Delsarte–Yudin and Cohn–Woo three-point bounds for 11 axes on ℝP³ with the long-range repulsion −r

N = 11 undirected axes in ℝ⁴ act as classical particles. Two at an angle θ have the distance r = sin θ. (As unit quaternions they are orientations of a rigid body, and θ is half the rotation angle.) The energy E sums −r over all 55 pairs, and E₀ is its minimum.

Bounds are rounded outwards (lower ones down, upper ones up). The percentages that pairs and triples leave or close come from the printed bounds, and shares of the slack are rounded so that they add up.

With t = cos²θ, a pair has f(t) = −(1 − t)^(1/2). The zonal polynomials of ℝP³ are P₁ = (4t − 1)/3, P₂ = (16t² − 12t + 1)/5, P₃ = (64t³ − 80t² + 24t − 1)/7, P₄ = (256t⁴ − 448t³ + 240t² − 40t + 1)/9, … By the addition theorem, each structure factor S_k = 1 + (2/11) Σ_pairs P_k(t) is a sum of squares. For h = Σ c_k P_k,
E = 60.5 c₀ − 5.5 h(1) + Σ_pairs (f − h) + 5.5 Σ_(k≥1) c_k S_k,
so E₀ ≥ 60.5 c₀ − 5.5 h(1) if h ≤ f and c₁, c₂, … ≥ 0.

Where should h touch f? The uniform moments are ⟨t^j⟩ = 1/4, 1/8, 5/64, … If S₁ to S_m vanished, a particle's 10 partners would have Σ t^j = 11⟨t^j⟩ − 1 = 7/4, 3/8, −9/64, … up to j = m. Rule m, the Gauss or Radau quadrature for these sums, puts w partners at each root t of a polynomial. As f's derivatives are nonnegative, its Hermite interpolant there is an h ≤ f. Each has c_k ≥ 0, and proves E₀ ≥ 5.5 Σ w f. The last column is the rule's own 1 + Σ w P_(m+1)(t), which no real configuration can make negative. All entries are calculated from the unrounded t and w.
m | polynomial | t (w) | f(t) | lower bound | S_(m+1)
1 | 40t − 7 | 7/40 (10) | −0.9083 | −49.9563 | −0.22
2 | t(14t − 3) | 0 (1.83), 3/14 (8.17) | −1.000, −0.8864 | −49.89771 | 2.0
At m = 3, 16t² + 48t − 9 has a root outside (0, 1). Rule 2 has S₄ = 0.82, S₅ = 0.37, S₆ = 1.8, S₇ = 0.51, S₈ = 0.93, and nothing negative up to k = 14, so by duality those degrees add nothing.

For an explicit h of degree 2, round the nodes to 0, 0.2, 0.2 (doubled where h is tangent). Calculated unrounded and shown to 7 decimals, f's divided differences are
order 0: −1, −0.8944272, −0.8944272
order 1: 0.527864, 0.559017
order 2: 0.1557647
h = −1 + 0.527864t + 0.1557647t(t − 0.2)
= −1 + 0.4967111t + 0.1557647t²
= −0.8563516 + 0.460151 P₁ + 0.0486765 P₂.
Here f − h = t(t − 0.2)² f⁽³⁾(ξ)/6 ≥ 0, h(1) = −0.347524 and E₀ ≥ −49.8979.

Could real particles follow rule 2? Call its shells A, B. The polynomials ℓ_a = Σ ℓ_ak P_k that are 1 on shell a and 0 on the others are −0.1667 − 3.5 P₁, 1.1667 + 3.5 P₁. Sums of their products would be uniform averages, so a pair in shell c, at t, would carry 11 Σ ℓ_ak ℓ_bk P_k(t)/n_k − ℓ_a(1)δ_bc − ℓ_b(1)δ_ac triangles with the other sides a and b, where n_k = 1, 9 counts harmonics. The table uses the unrounded t and ℓ.
ab on c | Gram determinant (best signs) | count
AA on A | 1 | 2.648
AB on A | 0.786 | −1.815
BB on A | 0.571 | 9.981
AA on B | 0.786 | −0.407
AB on B | 0.571 | 2.241
BB on B | 0.556 | 4.926
The count is negative for AB on A and AA on B.

For three distinct particles x, y, z let u = x·y, v = x·z, p = y·z − uv and q = (1 − u²)(1 − v²). The zonal polynomials of the azimuths about x become Q₀ = 1, Q₁ = p, Q₂ = (3p² − q)/2, Q₃ = (5p³ − 3pq)/2, Q₄ = (35p⁴ − 30p²q + 3q²)/8, Q₅ = (63p⁵ − 70p³q + 15pq²)/8, … Averaged over triples, for i, j of the parity of k, M_k[i, j] = 9⟨u^i v^j Q_k⟩ + ⟨u^(i+j) (1 − u²)^k⟩ is positive semidefinite, by the same addition theorem, and the Gram determinant requires q ≥ p². A semidefinite program adds this up to total degree D, and interval arithmetic verifies its bound.
D | moments | nearest shells t (w) with w > 0.06, uncertified | lower bound | seconds
8 | 14 | 0 (1.4), 0.12 (2), 0.23 (6.5) | −49.89473 | 0.2
12 | 33 | 0.08 (4.1), 0.17 (0.5), 0.25 (5.4) | −49.89360 | 0.5
16 | 63 | 0.002 (0.4), 0.09 (3.4), 0.18 (1.4), 0.25 (4.7) | −49.89306 | 1.2
20 | 107 | 0.01 (0.8), 0.11 (4), 0.25 (5.3) | −49.89287 | 5.2
24 | 168 | 0.01 (0.8), 0.11 (3.9), 0.25 (5.3) | −49.89286 | 46

The best of 1000 numerical descents has, numerically, 3 kinds of site (6 + 4 + 1). Its pairs lie at t = 0 (×4), 0.087 (×12), 1/9 (×6), 0.168 (×3), 0.235 (×24), 0.295 (×6), where f = −1.000, −0.9556, −0.9428, −0.9119, −0.8746, −0.8398 (at the unrounded t). Its verified energy gives −49.89286 ≤ E₀ ≤ −49.88836. Random positions average −46.685, so the correlation energy (the amount that the upper bound saves) is 3.203. Pairs alone leave 0.29% of the correlation energy. Triples close 31.9% of that at D = 8, 44.0% at D = 12, 49.7% at D = 16, 51.8% at D = 20 and 51.9% at D = 24, leaving 0.14%.

At D = 8 the gain over pairs (uncertified) falls to under 1% without M₁, 10% without M₂ and under 1% without M₃. It stays above 95% without any one of q ≥ p², M₀ and M₄. At D = 24, S₁ to S₄ are 0, 0.0050, 2.1, 0.61 in the relaxed optimum (where 0 means under 10⁻⁴) and 5.6×10⁻⁵, 0.020, 2.0, 0.65 in the trial. On the trial, the certificate's slack comes from penalized triangles (30%), M₆ (27%), M₂ (21%), M₄ (10%), M₅ (7%) and smaller terms (5%). No pair's slack can exceed the gap, so interval bounds on it show that a ground state has every r ≥ 0.2.